Quantum Max Cut on a tube of 3 stacked squares

On 12 qubits, hᵢⱼ = (1 − SWAPᵢⱼ)/2 projects on a singlet. Bound the top eigenvalue λ of Σ hᵢⱼ over the 20 edges 1–2, 1–4, 1–5, 2–3, 2–6, 3–4, 3–7, 4–8, 5–6, 5–8, 5–9, 6–7, 6–10, 7–8, 7–11, 8–12, 9–10, 9–12, 10–11, 11–12.

Bounds are rounded outwards (lower ones down, upper ones up). Percentages come from the printed bounds, and the share of λ that the cut achieves is rounded down.

Any state's score bounds λ from below. A maximum cut, {1,3,6,8,9,11} | {2,4,5,7,10,12}, takes every edge, and scores 20/2 as a product state. Singlets on the matching 1–4, 2–3, 5–9, 6–10, 7–11, 8–12 leave 1/4 on the other edges, and score 6 + 14/4 = 9.5.

From above, a star of d edges has Σh ≤ (d+1)/2, so the positive parts of 2⟨h⟩ − 1 form a fractional matching. Its dual, yᵢ + yⱼ ≥ 1 with y = 1 on {1,3,6,8,9,11} (0 elsewhere), gives λ ≤ (20 + 6)/2 = 13.

Squares of Hermitian operators are nonnegative, and expand by h² = h and {hᵢⱼ, hᵢₖ} = (hᵢⱼ + hᵢₖ − hⱼₖ)/2. Images are under the 16 symmetries generated by (2 4)(6 8)(10 12), (1 2)(3 4)(5 6)(7 8)(9 10)(11 12) and (1 9)(2 10)(3 11)(4 12).
  (2 − (h₁,₂ + h₁,₄ + h₁,₅))² = 4 − 2(h₁,₂ + h₁,₄ + h₁,₅) − 0.5(h₂,₄ + h₂,₅ + h₄,₅), weight 5, 8 images
  (5 − 2(h₁,₅ + h₅,₆ + h₅,₈ + h₅,₉))² = 25 − 10(h₁,₅ + h₅,₆ + h₅,₈ + h₅,₉) − 2(h₁,₆ + h₁,₈ + h₁,₉ + h₆,₈ + h₆,₉ + h₈,₉), weight 1, 4 images
The weighted sum is ≥ 0, with constant 8×5×4 + 4×25 = 260. Dropping non-edges, each coefficient of −h should reach 20:
  8 edges like 1–2: 2×5×2 = 20
  8 edges like 1–5: 5×2 + 10 = 20
  5–6, 5–8, 6–7, 7–8: 2×10 = 20
So λ ≤ 260/20 = 13.

Diagonalization certifies 12.53013 ≤ λ ≤ 12.53014. Measured from the lower end, the stars are 3.7% off and these squares 3.7%. At level k of a hierarchy, a semidefinite program finds the best sum of squares of degree-k polynomials in Paulis or swaps:
  Pauli level 1 (10 moments): λ ≤ 20.0001, 60% off
  swap level 1 (140 moments): λ ≤ 12.6476, 0.94% off
  Pauli level 2 (140 moments, 0.2 s): λ ≤ 12.5887, 0.47% off
  swap level 1 plus products of two edges (632 moments, 2 s): λ ≤ 12.53015, <0.001% off

Uncertified ⟨h⟩ at swap level 1 (in brackets, the top eigenstate), for one edge of each symmetry class: 0.67 (0.67) on 1–2, 0.61 (0.60) on 1–5, 0.60 (0.60) on 5–6.

Total spin 6 scores 0. For each lower total spin S, the top eigenvalue, and its bound from swap level 1 with ⟨hS²⟩ = S(S+1)⟨h⟩ imposed:
  S = 5, irrep [11,1], dimension 12 − 1 = 11: 3.5; bound 3.501
  S = 4, irrep [10,2], dimension 66 − 12 = 54: 6.428; bound 6.634
  S = 3, irrep [9,3], dimension 220 − 66 = 154: 8.818; bound 9.109
  S = 2, irrep [8,4], dimension 495 − 220 = 275: 10.639; bound 10.882
  S = 1, irrep [7,5], dimension 792 − 495 = 297: 11.872; bound 12.060
  S = 0, irrep [6,6], dimension 924 − 792 = 132: 12.530; bound 12.648
Only S = 0 has a bound reaching λ.

By the printed squares alone, the cut achieves 10/13 ≥ 76.9% of λ.